The saturation field of the spin-(3/2, ½) Heisenberg ladder with staggered dimerization

Each cell n ∈ ℤ has spins aₙ and bₙ of lengths 3/2 and ½ (ħ = 1), and

H = H₀ − h Sᶻ_total, with H₀ = Σₙ [bₙ·aₙ₊₁ − 2 aₙ·bₙ₊₁ + 0.75 aₙ·bₙ].

Bracket h_sat, the least h at which the polarized state is a ground state.

Bounds are rounded outwards (lower ones down, upper ones up), but values after ≈ are rounded to the nearest.

The polarized state has ⟨H₀⟩ = 3/4 − 2 × 3/4 + 0.75 × 3/4 = −0.1875 per cell. A magnon (one spin lowered by a step) of momentum k costs an eigenvalue of h + T, where the Hermitian matrix T has

T_aa = 0.125, T_bb = 0.375, T_ab = √3 (0.375 + 0.5 e^(−ik) − e^(ik)).

With u = cos k, det(h + T) = h² + 0.5h + 6u² + 1.125u − 7.125. This is h(h + 0.5) at k = 0 and h² + 0.5h − 2.25 at k = π. Over all k, the largest root in h occurs at cos k = −3/32. Below it a magnon lowers the energy, so h_sat ≥ h₁ = (−8 + √7414)/32 ≈ 2.440768.

For each spin let ν = s − Sᶻ and β = S⁺/√(2s). Then, summing the quadratic form over sites, H = const + β†(h + T)β + V, with

V = Σₙ [ν(bₙ)ν(aₙ₊₁) − 2 ν(aₙ)ν(bₙ₊₁) + 0.75 ν(aₙ)ν(bₙ) + (h + 0.125) ν(aₙ)(ν(aₙ) − 1)/3].

Magnons attract through ν(aₙ)ν(bₙ₊₁), so h₁ might not suffice.

From above, H is the sum of the translates of

K = b₁·a₂ − 2 a₁·b₂ + (3/8) (a₁·b₁ + a₂·b₂) − h[(1/2) (aᶻ₁ + aᶻ₂ + bᶻ₁ + bᶻ₂)],

whose polarized state lies below all its states with 1, 2, 3 and 4 magnons beyond h ≈ 5.0132, 2.689, 1.829 and 1.372 respectively (no larger number needs more than the highest of these), so h_sat ≤ 5.014. Adding to K the best terms that cancel between translates gives 2.44077.

So 2.44076 ≤ h_sat ≤ 2.44077, which is within 0.00001 of h₁. The upper bound comes from K with the best terms added, by a separate certificate that is not printed.

With coupling g on aₙ·bₙ, the cluster b₁…a₄ confirms each h₁ as h_sat to 0.00001:

g | h₁ | reached at
0.375 | 2.0144 | cos k = −3/64
1.125 | (8 + √32038)/64 ≈ 2.9217 | cos k = −9/64
1.5 | (8 + √2230)/16 ≈ 3.4514 | cos k = −3/16
2.25 | (40 + √11686)/32 ≈ 4.6282 | cos k = −9/32
3 | (16 + √982)/8 ≈ 5.9171 | cos k = −3/8